Barta's bound for the XXZ model on a 12-site fragment of the honeycomb lattice

For 12 spins 1/2, H = Σ (SᵢˣSⱼˣ + SᵢʸSⱼʸ + 0.5 SᵢᶻSⱼᶻ) over 12 bonds: 1–2, 1–4, 3–4, 3–6, 4–7, 5–6, 6–9, 7–8, 7–10, 9–10, 10–11, 11–12. Bound the lowest energy E with total Sᶻ = 0, and the step from E to the lowest energy with Sᶻ = 1.

Bounds are rounded outwards (lower ones down, upper ones up) unless marked “about”, and the stars' minima are rounded down. Errors and the step's range come from the printed bounds.

Rotating the sublattice {1,3,5,7,9,11} by π about z (Marshall) makes every exchange element −1/2, so E ≥ min Hψ/ψ for any ψ > 0 on the 924 configurations with 6 spins down. If a counts antiparallel bonds, ψ = 1 has Hψ/ψ = 1.5 − 0.75a. As a is at most 12 and averages 12×2×6×6/(12×11) = 72/11, −7.5 ≤ E ≤ −3.409.

Take ψ = tᵃ with t = 1.27. Exchanging an antiparallel bond's spins adds −½t^(the change in a) to the diagonal energy. The worst configuration at each a:
a | configurations | down spins of the worst | Hψ/ψ
12 | 2 | {1,3,5,7,9,11} | −1.5 − ½(2t⁻¹ + 2t⁻² + 6t⁻³ + 2t⁻⁴) ≥ −4.757
11 | 4 | {2,3,5,7,9,11} | −1.25 − ½(t + 2t⁻¹ + 3t⁻² + 4t⁻³ + t⁻⁴) ≥ −4.771
10 | 20 | {2,4,5,7,9,11} | −1 − ½(t + 2 + 4t⁻¹ + t⁻² + 2t⁻³) ≥ −5.008
9 | 88 | {1,4,5,8,9,11} | −0.75 − ½(2t + 3 + 4t⁻¹) ≥ −5.095
8 | 156 | {2,3,5,7,10,11} | −0.5 − ½(t³ + 2t + 3 + 2t⁻¹) ≥ −5.082
7 | 196 | {2,3,6,8,9,11} | −0.25 − ½(t³ + 2t² + 2t + 2t⁻¹) ≥ −4.945
6 | 208 | {1,4,5,7,10,11} | −½(2t³ + 2t² + 2t) ≥ −4.932
5 | 144 | {2,5,7,8,10,11} | 0.25 − ½(t⁴ + t³ + t² + 2t) ≥ −4.152
4 | 86 | {1,2,5,6,8,9} | 0.5 − ½(3t³ + t²) ≥ −3.380
3 | 16 | {3…8} | 0.75 − ½(t⁴ + 2t³) ≥ −2.600
2 | 4 | {1…6} | 1 − ½(t⁴ + t³) ≥ −1.325
So E ≥ −5.095. Raising t worsens the row a = 8, and lowering it a = 9. Numerically, those values of a hold 22% and 31% of the true state's weight.

For comparison, a star of d bonds with Sᶻ = m has its lowest level at −Δ/4 − ½√((d+1)²/4 + (Δ² − 1)m²) if |m| ≤ (d − 1)/2, where Δ = 0.5 is the zz coupling. Its polarized states, at Δd/4, lie higher. H is the sum of the stars of 1, 2 and 3 bonds around {1,3,5,7,9,11}, with the minima −0.125 − 2/4, −0.125 − ½√(1.5² − 0.75×0.5²) and −0.125 − 4/4, so E ≥ −0.625 − 4×0.844 − 1.125 = −5.126.

The eigenvector certifies −4.44019 ≤ E ≤ −4.44018. Barta's and Rayleigh's bounds, each optimized, with parameters counted after symmetry and errors relative to that upper end:
  tᵃ (1 parameter): −5.094 (15%) and −4.181 (5.8%)
  a factor per bond (7 parameters): −4.734 (6.6%) and −4.358 (1.9%)
  + pairs at distance 2 (16 parameters, 0.1 s): −4.630 (4.3%) and −4.404 (0.81%)
  + all pairs (30 parameters, 0.1 s): −4.539 (2.2%) and −4.4304 (0.22%)
Rayleigh's best t is about 1.438, and at its unrounded value Barta's bound is about −6.5.

With 5 spins down, such functions give [−4.354, −4.2316]. So by them alone the step lies between −4.354 + 4.4304 = 0.0764 and −4.2316 + 4.539 = 0.3074. That sector's eigenvector certifies [−4.23787, −4.23786], and the two eigenvectors narrow the difference to [0.20231, 0.20233].